The order of the low levels of LiHeH₂⁵⁺ (T shape, R = 1.25 bohr)

Two electrons move in the continuum around fixed nuclei: H(1), H(2) and He are each a distance R from Li, with H(1) and H(2) opposite and He at right angles to them, where R = 1.25. In atomic units Ĥ = h₁ + h₂ + 1/r₁₂, with h = −∇²/2 − 3/r_Li − 1/r_H(1) − 1/r_H(2) − 2/r_He. Energies omit the nuclear repulsion, 2·3/1.25 + 6/1.25 + 2·2/1.7678 + 1/2.5 ≈ 12.263. The point group is C2v, with Li at (0, 0, −0.36), H(1) at (0, 1.25, −0.36), H(2) at (0, −1.25, −0.36) and He at (0, 0, 0.89). Levels are numbered 1¹A₁, 2¹A₁, … in each sector. How much of their order can be proved?

Bounds are rounded outwards (lower ones down, upper ones up). Gaps come from the printed numbers.

The states of h below −1.09 are counted by the eigenvalues above 1 of its Birman–Schwinger kernel. Expanding that in 2024 Sturmians, with a bound on the rest, shows that eigenvalue number 31 is at most 0.98, so there are only 30: 13×a₁ + 7×b₂ + 7×b₁ + 3×a₂. Gaussian orbitals |i⟩ approximate those, and 4×a₁ + 2×b₂ + 2×b₁ + a₂ more allow for correlation. Bounds on their residuals prove h ≥ Σ eᵢ|i⟩⟨i| − 1.09(1 − P), where P projects on all 39. These are the main ones used below, with their radius about the centre of charge, their mean inverse distance from each kind of centre (which shows where they sit) and their e:

orbital | √⟨r²⟩ | ⟨1/r_Li⟩ | ⟨1/r_H(1)⟩ | ⟨1/r_He⟩ | e
1a₁ | 0.652 | 2.92 | 0.80 | 0.89 | −7.763
2a₁ | 1.07 | 1.08 | 0.60 | 2.11 | −5.229
1b₂ | 1.28 | 0.97 | 1.00 | 0.70 | −4.217
1b₁ | 1.29 | 0.97 | 0.64 | 0.75 | −3.660
3a₁ | 1.6 | 0.99 | 0.91 | 0.58 | −3.515
4a₁ | 1.6 | 0.87 | 0.67 | 0.81 | −2.889
2b₂ | 1.8 | 0.65 | 0.63 | 0.74 | −2.606
5a₁ | 1.9 | 0.64 | 0.58 | 0.63 | −2.407
6a₁ | 2.3 | 0.60 | 0.44 | 0.74 | −2.360

Without repulsion a configuration has its bare energy, the sum of its e. A state with an electron outside P is only known to lie above −7.763 − 1.09 = −8.853, a ceiling on every bound from these orbitals. Bazley's projection restores part of the repulsion: by Cauchy–Schwarz, 1/r₁₂ is at least the operator that is (Q r₁₂ Q)⁻¹ on a set Q of configurations and 0 elsewhere, so that replacement lowers every level. Here Q holds all 1521 products, and the true Ĥ in the same space gives upper bounds (32 s). Each gap is relative to the level's distance below the one-electron ion at −7.761.

level | leading configuration (uncertified) | its bare energy | lower | upper | gap
1¹A₁ | (1a₁)² 95% | −7.763 − 7.763 = −15.526 | −13.983 | −13.856 | 2.1%
1³A₁ | 1a₁ 2a₁ over 99% | −7.763 − 5.229 = −12.992 | −12.202 | −12.180 | 0.50%
2¹A₁ | 1a₁ 2a₁ 95% | −7.763 − 5.229 = −12.992 | −11.975 | −11.900 | 1.8%
1³B₂ | 1a₁ 1b₂ 98% | −7.763 − 4.217 = −11.980 | −11.188 | −11.164 | 0.71%
1¹B₂ | 1a₁ 1b₂ 97% | −7.763 − 4.217 = −11.980 | −11.074 | −11.018 | 1.7%
1³B₁ | 1a₁ 1b₁ 98% | −7.763 − 3.660 = −11.423 | −10.633 | −10.614 | 0.67%
2³A₁ | 1a₁ 3a₁ 98% | −7.763 − 3.515 = −11.278 | −10.584 | −10.565 | 0.68%
1¹B₁ | 1a₁ 1b₁ 95% | −7.763 − 3.660 = −11.423 | −10.532 | −10.491 | 1.5%
3¹A₁ | 1a₁ 3a₁ 93% | −7.763 − 3.515 = −11.278 | −10.476 | −10.418 | 2.2%
3³A₁ | 1a₁ 4a₁ 96% | −7.763 − 2.889 = −10.652 | −9.951 | −9.921 | 1.4%
4¹A₁ | 1a₁ 4a₁ 91% | −7.763 − 2.889 = −10.652 | −9.908 | −9.856 | 2.5%
2³B₂ | 1a₁ 2b₂ 97% | −7.763 − 2.606 = −10.369 | −9.779 | −9.758 | 1.1%
2¹B₂ | 1a₁ 2b₂ 96% | −7.763 − 2.606 = −10.369 | −9.772 | −9.747 | 1.3%
4³A₁ | 1a₁ 6a₁ 79% | −7.763 − 2.360 = −10.123 | −9.651 | −9.638 | 0.69%
5¹A₁ | 1a₁ 5a₁ 47% | −7.763 − 2.407 = −10.170 | −9.635 | −9.612 | 1.2%

The same calculation puts every other level at −9.589 or above, so exactly 8·1 + 7·3 = 29 states lie lower, counting each level's spin and spatial degeneracy. The proved order is 1¹A₁ < 1³A₁ < 2¹A₁ < 1³B₂ < 1¹B₂ < 1³B₁ < 2³A₁ < 1¹B₁ < 3¹A₁ < 3³A₁ < 4¹A₁ < {2³B₂, 2¹B₂} < 4³A₁ < 5¹A₁, with overlapping enclosures in braces. Repulsion puts 2³A₁ below 1¹B₁, although 1a₁ 3a₁ starts 0.145 above 1a₁ 1b₁.

Separate Temple–Lehmann bounds with correlated Gaussians narrow 1¹A₁ to [−13.8656941, −13.8656574], 1³A₁ to [−12.1817418, −12.1816749], 2¹A₁ to [−11.90753, −11.90717] and 1³B₂ to [−11.166760, −11.166618].

Where one configuration makes up at least half of both a triplet and a singlet of the same symmetry, the best of these enclosures test Hund's rule. The means are those of the pure configuration in each spin:

configuration | levels | ⟨r₁₂⟩ | ⟨1/r₁₂⟩ | singlet − triplet | lower level
1a₁ 2a₁ | 1³A₁, 2¹A₁ | 1.38, 1.20 | 0.819, 1.12 | [0.2741449, 0.2745718] | triplet
1a₁ 1b₂ | 1³B₂, 1¹B₂ | 1.39, 1.23 | 0.840, 1.03 | [0.092618, 0.148760] | triplet
1a₁ 1b₁ | 1³B₁, 1¹B₁ | 1.39, 1.26 | 0.843, 1.02 | [0.082, 0.142] | triplet
1a₁ 3a₁ | 2³A₁, 3¹A₁ | 1.57, 1.52 | 0.733, 0.913 | [0.089, 0.166] | triplet
1a₁ 4a₁ | 3³A₁, 4¹A₁ | 1.56, 1.51 | 0.765, 0.878 | [0.013, 0.095] | triplet
1a₁ 2b₂ | 2³B₂, 2¹B₂ | 1.82, 1.81 | 0.635, 0.660 | [−0.014, 0.032] | undecided